Bottom of the lowest band, from local energies, in a hexagonal lattice with space group P3̄c1

A particle in the infinite continuum has H = −∇² + V, where

V = 1.5 C₁ − 2.5 C₂
C₁ = cos(x − 2z) + cos(y + 2z) + cos(x − y + 2z)
C₂ = [sin(2x − y) − sin(x − 2y) − sin(x + y)] sin z

The coordinates are the phases bᵢ·r of the cell's reciprocal basis, so ∇² = ∂x² + ∂x∂y + ∂y² + 0.5∂z², with energies in units of ħ²b₁²/2m. Reciprocal vectors G = (h, j, l) have integer entries, and |G|² = h² + hj + j² + 0.5l². Bound the least energy E₀, which is measured from V's mean.

Bounds are rounded outwards (lower ones down, upper ones up). Percentages come from the printed numbers.

Term by term V ≥ −(1.5×3 + 2.5×3) = −12, and subdividing the cell proves V ≥ v = −6.81. To improve on E₀ ≥ −6.81, write H = (∇ + ∇S)†·(∇ + ∇S) + ε, with S real and periodic. Here ε = V + ∇²S − |∇S|² is the local energy of exp(−S). The first term is nonnegative and annihilates exp(−S), so min ε ≤ E₀ ≤ max ε (Barta).

Build S from C₁ and C₂. Each symmetrized wave C below has −∇²C = tC, so its coefficient in ∇Cᵢ·∇Cⱼ is that in CᵢCⱼ times (tᵢ + tⱼ − t)/2.

wave | t | size at most
C₁ | 3 | 3
C₂ | 3.5 | 3
C₃ = cos 2z | 2 | 1
C₄ = cos(2x − y) + cos(x − 2y) + cos(x + y) | 3 | 3
C₅ = [cos(2x − y) + cos(x − 2y) + cos(x + y)] cos 2z | 5 | 3
C₆ = cos(3x − 2y + z) − cos(3x − y − z) − cos(2x − 3y + z) + cos(2x + y − z) + cos(x − 3y − z) − cos(x + 2y + z) | 7.5 | 6
C₇ = cos 3x + cos 3y + cos(3x − 3y) | 9 | 3
C₈ = cos(x + 4z) + cos(y − 4z) + cos(x − y − 4z) | 9 | 3
C₉ = cos(3x + 2z) + cos(3y − 2z) + cos(3x − 3y − 2z) | 11 | 3
C₁₀ = cos(3x − 2z) + cos(3y + 2z) + cos(3x − 3y + 2z) | 11 | 3
C₁₁ = cos(3x − 2y + 3z) − cos(3x − y − 3z) − cos(2x − 3y + 3z) + cos(2x + y − 3z) + cos(x − 3y − 3z) − cos(x + 2y + 3z) | 11.5 | 6
C₁₂ = cos(4x − 2y) + cos(2x − 4y) + cos(2x + 2y) | 12 | 3
C₁₃ = cos(2x − 4z) + cos(2y + 4z) + cos(2x − 2y + 4z) | 12 | 3
C₁₄ = [cos(4x − 2y) + cos(2x − 4y) + cos(2x + 2y)] cos 2z | 14 | 3

C₁² = 3/2 + C₄ + C₈ + (1/2) C₁₃, so |∇C₁|² = 9/2 + (3/2) C₄ − (3/2) C₈ − (3/2) C₁₃
C₁C₂ = (1/4) C₆ − (1/4) C₁₁, so ∇C₁·∇C₂ = −(1/8) C₆ + (5/8) C₁₁
C₂² = 3/4 − (3/4) C₃ − (1/2) C₄ + (1/2) C₅ + (1/2) C₇ − (1/4) C₉ − (1/4) C₁₀ − (1/4) C₁₂ + (1/4) C₁₄, so |∇C₂|² = 21/8 − (15/8) C₃ − C₄ + (1/2) C₅ − (1/2) C₇ + (1/2) C₉ + (1/2) C₁₀ + (5/8) C₁₂ − (7/8) C₁₄

For S = s₁C₁ + s₂C₂, ε has mean −4.5 s₁² − 2.625 s₂², and its terms include C₁ times 1.5 − 3 s₁ and C₂ times −2.5 − 3.5 s₂.

The coefficients 0.5 and −5/7 would make ∇²S cancel V. Tuned for a term-by-term estimate, S = 0.23 C₁ − 0.28 C₂ gives
ε = −0.44385 + 0.81 C₁ − 1.52 C₂ + 0.147 C₃ − 0.00095 C₄ − 0.0392 C₅ − 0.0161 C₆ + 0.0392 C₇ + 0.07935 C₈ − 0.0392 C₉ − 0.0392 C₁₀ + 0.0805 C₁₁ − 0.049 C₁₂ + 0.07935 C₁₃ + 0.0686 C₁₄.
The waves add up to at most 9.019 in size, so E₀ ≥ −9.47, which is no better than v.

Tuned for the true minimum, S = 0.25 C₁ − 0.4 C₂ gives
ε = −0.70125 + 0.75 C₁ − 1.1 C₂ + 0.3 C₃ + 0.06625 C₄ − 0.08 C₅ − 0.025 C₆ + 0.08 C₇ + 0.09375 C₈ − 0.08 C₉ − 0.08 C₁₀ + 0.125 C₁₁ − 0.1 C₁₂ + 0.09375 C₁₃ + 0.14 C₁₄.
At (0, π/2, 3π/2), ε ≈ −3.02, and subdivision proves −3.31 ≤ ε ≤ 3.0 everywhere.

Since min ε is concave in S, it can be maximized numerically, and then proved by subdivision. The listed waves join S in order of their terms' sizes in the last ε above. The shortfall is measured from the upper end of −2.056 ≤ E₀ ≤ −2.055, which Ritz's method and a Schur complement give in 538 fully symmetric functions (the ground state is positive, so it has that symmetry).

waves in S | rounded coefficients of C₁, C₂ | E₀ ≥ | relative shortfall | time
C₁ and C₂ | 0.25, −0.40 | −3.31 | 61% | 0.2 s
+ C₁₁, C₁₄ | 0.29, −0.48 | −2.88 | 40% | 3.6 s
+ C₃, C₈, C₁₂ | 0.33, −0.50 | −2.70 | 31% | 0.6 s
+ C₄, C₅, C₆, C₇, C₉, C₁₀, C₁₃ | 0.31, −0.52 | −2.42 | 18% | 0.8 s
+ 14 more from the previous row's ε | 0.31, −0.58 | −2.23 | 8.5% | 1.4 s

The dual of the first row minimizes the energy over densities subject only to the uncertainty relation ⟨−∇²⟩ ≥ (9/4) ⟨C₁⟩²/⟨9/2 + (3/2) C₄ − (3/2) C₈ − (3/2) C₁₃⟩ and those for other mixtures of C₁ and C₂. These means are uncertified:

mean of | relaxed density | ground state
C₁ | −0.47 | −0.64
C₂ | 1.5 | 1.0
−∇² | 1.2 | 1.5

Second-order perturbation theory gives −1.5²×(3/2)/3 − 2.5²×(3/4)/3.5 ≈ −2.464, which is provably too low, by about 20% of |E₀|.